Free energy of the Ising model with four-spin terms on the square lattice

The infinite square lattice has a site at each integer (x,y). Bonds join sites that differ by (1,0) or (0,1). Each site has a spin + or −, and δᵢⱼ is 1 for equal spins and 0 otherwise. Likewise tᵢⱼₖₗ = 1 marks four spins whose product is +. The Boltzmann weight has a factor 4^δᵢⱼ for each bond and (2/3)^(tᵢⱼₖₗ) for each set of four sites that form a ring of bonds. Bound κ = lim Z^(1/N), where Z sums these weights on a rectangle of N sites with free boundaries. The free energy per site is −kT ln κ.

Bounds are rounded outwards (lower ones down, upper ones up), and the gaps between them come from the printed numbers.

Let λₙ and μₙ be the growth factors of Z per row on an open strip and on a cylinder, with rows of n sites. Building Z column by column instead uses a matrix S that is symmetric, because the weights are mirror symmetric. Rayleigh's principle for S, with half of a strip as trial vector, gives κ^(n−m) ≥ λₙ/λₘ for odd m < n, and tr Sⁿ gives κⁿ ≤ μₙ for even n (Calkin–Wilf).

Each growth factor is the top eigenvalue of a transfer matrix T. Rows equivalent under spatial symmetry or exchanging + with − form one class. Entry (i, j) sums the weights of all rows of class j that can follow one of class i.

Strip of 1, on + alone: λ₁ = 5.
Strip of 2, on ++, +−: 3T = [136 24; 96 34], so λ₂ = (85 + 3√545)/3 ≈ 51.679.
Cylinder of 2, joined both ways round, on ++, +−: 9T = [1088 72; 1152 68], so μ₂ = (578 + 6√9529)/9 ≈ 129.30.
Strip of 3, on +++, ++−, +−+: 9T = [4160 960 180; 1920 1760 120; 2880 960 260] maps (36, 23, 27) to (176700, 112840, 132780), so 112840/23 ≤ 9λ₃ ≤ 132780/27. Numerically, λ₃ ≈ 545.36.
Cylinder of 3, on +++, ++−: 27T = [33280 4320; 23040 4960], so μ₃ = (19120 + 240√5209)/27 ≈ 1349.7.
Strip of 4, on ++++, +++−, ++−+, ++−−, +−+−, +−−+: 27T = [131584 26112 9792 6144 864 2304; 52224 42112 4992 19584 1224 3264; 78336 19968 10528 13056 816 4896; 24576 39168 6528 32896 576 3456; 55296 39168 6528 9216 2056 1536; 36864 26112 9792 13824 384 8224] maps (55, 32, 37, 24, 31, 24) to (8664544, 4990904, 5793136, 3736896, 4857976, 3766464), so 3736896/24 ≤ 27λ₄ ≤ 8664544/55. Numerically, λ₄ ≈ 5822.8.

Each eigenvalue lies between a Rayleigh quotient and the largest ratio (Tv)ᵢ/vᵢ of a positive vector (Collatz–Wielandt), and what follows uses those enclosures unrounded, or the exact values. The table skips some odd n, takes the best m, and gives the least gap so far in ln κ over the estimated entropy, Δ ≈ 0.11 per site.
n | m | κ ≥ | κ ≤ | gap/Δ | time
2 | 1 | 10.3357 | 11.3711 | 87% | <0.01 s
3 | 1 | 10.4437 | – | 77% | <0.01 s
4 | 3 | 10.6770 | 10.9599 | 24% | <0.01 s
5 | 3 | 10.7164 | – | 20% | <0.01 s
6 | 5 | 10.8079 | 10.9130 | 8.8% | <0.01 s
8 | 7 | 10.8638 | 10.9041 | 3.4% | <0.01 s
10 | 9 | 10.8867 | 10.9020 | 1.3% | 0.02 s
12 | 11 | 10.8957 | 10.9015 | 0.48% | 0.04 s
14 | 13 | 10.8991 | 10.9013 | 0.18% | 0.1 s
16 | 15 | 10.90045 | 10.90125 | 0.067% | 0.7 s

Altogether 2.388804 ≤ ln κ ≤ 2.388878. With all weights raised to the powers 1 ∓ 0.02, μ₁₆ gives κ ≤ 10.41720 and κ ≤ 11.40968. As ln κ is convex in that power, chords to κ ≥ 10.90045 bound its slope, the mean log weight per site: 2.267 ≤ ⟨ln w⟩ ≤ 2.283. So the entropy has 0.105 ≤ ln κ − ⟨ln w⟩ ≤ 0.122.